Free energy of the four-state Potts antiferromagnet on the maple-leaf lattice with two types of bond

The infinite maple-leaf lattice has sites A to F in each cell (x,y). With a bare letter meaning cell 0, the bonds of type 1 are the translates of A–B, A–C, A–F(0,−1), B–C, B–E(−1,0), C–D, D–E, D–F and E–F; those of type 2 are the translates of A–D, A–E(0,−1), B–D(−1,0), B–F(0,−1), C–E(−1,0) and C–F. Each site has one of the colours a, b, c, d, and δᵢⱼ is 1 for equal colours and 0 otherwise. The Boltzmann weight has a factor (3/5)^δᵢⱼ for each bond of type 1 and (1/2)^δᵢⱼ for each bond of type 2. Z sums these weights on a box of N sites with free boundaries. Bound p = lim (ln Z)/N, which is −βf per site.

Bounds are rounded outwards (lower ones down, upper ones up). Gaps and percentages come from the printed numbers.

The best product state found is uniform. By Gibbs–Bogoliubov, p is at least any state's entropy plus its mean log weight, here ln 4 + (3/8) ln(3/5) + (1/4) ln(1/2), so p ≥ 1.0214.

Order the sites by y, then x, then letter, and write the weight as a product of one factor W per site, which depends on that site and on a few earlier ones, its shield. Summing over the last site turns its W into a number R(shield), and so on backwards, so each site multiplies Z by between min R and max R. Moving a positive factor from some sites in one W to their translates in another leaves p unchanged, and can make R more even. Each site is numbered 0, and its shield 1, 2, … is the first k of its list, but always includes those before the semicolon, with which it interacts.
A: F(0,−1), E(0,−1); E(−1,0), D(−1,0), F(1,−1), E(1,−1), F(2,−1)
B: A, E(−1,0), D(−1,0), F(0,−1); F(1,−1), E(1,−1), F(−1,0)
C: B, A, E(−1,0); F(1,−1), E(1,−1), F(−1,0), F(2,−1)
D: C, A; F(1,−1), E(1,−1), F(2,−1), E(−1,0), F(−1,0)
E: D; F(1,−1), C, E(1,−1), F(2,−1), E(−1,0), F(−1,0)
F: E, D, C; E(−1,0), F(−1,0), F(2,−1), F(−2,0)
Shield states are listed up to permuting the colours.

With nothing moved, only the sites that interact with site 0 matter.
A: W = (3/5)^δ₀₁ · (1/2)^δ₀₂, so R(aa) = 3/10 + 3 = 33/10, R(ab) = 3/5 + 1/2 + 2 = 31/10.
B: W = (3/5)^(δ₀₁ + δ₀₂) · (1/2)^(δ₀₃ + δ₀₄), so R(aaaa) = 9/100 + 3 = 309/100, R(aaab) = R(aaba) = 67/25, R(aabb) = 261/100, R(aabc) = 59/25, R(abaa) = R(abbb) = 11/4, R(abab) = R(abba) = 13/5, R(abcc) = 49/20, R(abcd) = 2×3/5 + 2×1/2 = 11/5, and otherwise R = 12/5.
C: W = (3/5)^(δ₀₁ + δ₀₂) · (1/2)^δ₀₃, so R(aaa) = 9/50 + 3 = 159/50, R(aab) = 9/25 + 1/2 + 2 = 143/50, R(aba) = R(abb) = 3/10 + 3/5 + 2 = 29/10, R(abc) = 2×3/5 + 1/2 + 1 = 27/10.
D: W = (3/5)^δ₀₁ · (1/2)^δ₀₂, so R(aa) = 3/10 + 3 = 33/10, R(ab) = 3/5 + 1/2 + 2 = 31/10.
E: W = (3/5)^δ₀₁, and R = 3/5 + 3 = 18/5 always.
F: W = (3/5)^(δ₀₁ + δ₀₂) · (1/2)^δ₀₃, so R(aaa) = 9/50 + 3 = 159/50, R(aab) = 9/25 + 1/2 + 2 = 143/50, R(aba) = R(abb) = 3/10 + 3/5 + 2 = 29/10, R(abc) = 2×3/5 + 1/2 + 1 = 27/10.
Hence 31/10 × 11/5 × 27/10 × 31/10 × 18/5 × 27/10 ≤ e^(6p) ≤ 33/10 × 309/100 × 159/50 × 33/10 × 18/5 × 159/50, and 1.053 ≤ p ≤ 1.186.

At k = 1, move factors from 1,2 of A to 0,1 of F; 1,4 of B to 0,1 of A; 2,3 of B to 0,1 of E; 1,2 of C to 0,1 of B; 1,3 of C to 0,2 of B; 1,2 of D to 0,2 of C and 2,3 of F to 0,1 of D.
A: W = (3/5)^δ₀₁ · (1/2)^δ₀₂ · (17/18)^δ₁₂ · (14/13)^δ₀₁, so R(aa) = 119/390 + 3×17/18 = 204/65, R(ab) = 42/65 + 1/2 + 2 = 409/130.
B: W = (3/5)^(δ₀₁ + δ₀₂) · (1/2)^(δ₀₃ + δ₀₄) · (13/14)^(−δ₀₂ + δ₁₄) · (12/13)^δ₂₃ · (19/18)^δ₀₁, so R(aaaa) = 2.659, R(aaab) = 2.497, R(aaba) = 2.511, R(aabb) = 0.409 + 0.250 + 2 = 2.659, R(aabc) = 2.409, R(abaa) = 2.604, R(abab) = 2.640, R(abac) = 2.463, R(abba) = 0.2714 + 0.2769 + 2×0.8571 ≈ 2.263, R(abbb) = 2.580, R(abbc) = 2.267, R(abca) = 2.287, R(abcb) = 2.456, R(abcc) = 2.529, R(abcd) = 2.279.
C: W = (3/5)^(δ₀₁ + δ₀₂) · (1/2)^δ₀₃ · (18/19)^δ₁₂ · (13/14)^δ₁₃ · (18/17)^δ₀₂, so R(aaa) = 0.1677 + 3×0.8797 ≈ 2.807, R(aab) = 0.3611 + 0.4737 + 2×0.9474 ≈ 2.730, R(aba) = 0.2786 + 0.5899 + 2×0.9286 ≈ 2.726, R(abb) = 0.600 + 0.318 + 2 = 2.918, R(abc) = 0.600 + 0.635 + 0.500 + 1 = 2.735.
D: W = (3/5)^δ₀₁ · (1/2)^δ₀₂ · (17/18)^δ₁₂ · (14/13)^δ₀₁, so R(aa) = 119/390 + 3×17/18 = 204/65, R(ab) = 42/65 + 1/2 + 2 = 409/130.
E: W = (3/5)^δ₀₁ · (13/12)^δ₀₁, and R = 13/20 + 3 = 73/20 always.
F: W = (3/5)^(δ₀₁ + δ₀₂) · (1/2)^δ₀₃ · (18/17)^δ₀₁ · (13/14)^δ₂₃, so R(aaa) = 0.1770 + 3×0.9286 ≈ 2.963, R(aab) = 0.381 + 0.500 + 2 = 2.881, R(aba) = 0.318 + 0.600 + 2 = 2.918, R(abb) = 0.5899 + 0.2786 + 2×0.9286 ≈ 2.726, R(abc) = 0.635 + 0.600 + 0.500 + 1 = 2.735.
Hence, rounding outwards, 204/65 × 2.262 × 2.725 × 204/65 × 73/20 × 2.725 ≤ e^(6p) ≤ 409/130 × 2.660 × 2.918 × 409/130 × 73/20 × 2.963, and 1.067 ≤ p ≤ 1.121.

Next, arbitrary moved factors are optimized for each side separately, the lower one by a local search. The upper bound is then the Markov entropy decomposition, which replaces the entropy per site by that of a site given its shield. Gaps are relative to Δ = p − 1.0214, the gain over uniformly random states, which is 0.0673 at the midpoint of the best bounds.
k | shield states | p ≥ | p ≤ | gap/Δ | time
1 | 30 | 1.071 | 1.118 | 70% | 0.1 s
2 | 31 | 1.074 | 1.118 | 65% | 0.1 s
3 | 40 | 1.082 | 1.097 | 22% | 0.1 s
4 | 90 | 1.0873 | 1.0894 | 3.1% | 0.1 s
5 | 306 | 1.08859 | 1.08885 | 0.39% | 0.3 s
6 | 1,122 | 1.088658 | 1.088711 | 0.079% | 1 s
7 | 4,290 | 1.088678 | 1.088695 | 0.025% | 17 s

The Bethe approximation, 1.0947, lies 8.9% of Δ above the best upper bound. At k = 5, the upper bound is 1.186 with nothing moved, no better with one-site factors, 1.09088 with pairs, 1.08897 with triples and 1.08885 with four-site factors, as with all factors.

The local distribution that attains the k = 7 upper bound has, uncertified, ⟨δᵢⱼ⟩ = 0.181 on type 1 and ⟨δᵢⱼ⟩ = 0.148 on type 2, against 0.250 and 0.250 in the product state. With the weight (1/2)^(δᵢⱼ) changed to w^(δᵢⱼ), w = 50/101 gives p ≤ 1.087229 and w = 101/200 gives p ≤ 1.090173. As p is convex in ln w, with slope ⟨δᵢⱼ⟩ on type 2, chords to p ≥ 1.088678 prove 0.1456 ≤ ⟨δᵢⱼ⟩ ≤ 0.1503, averaged over bonds of type 2.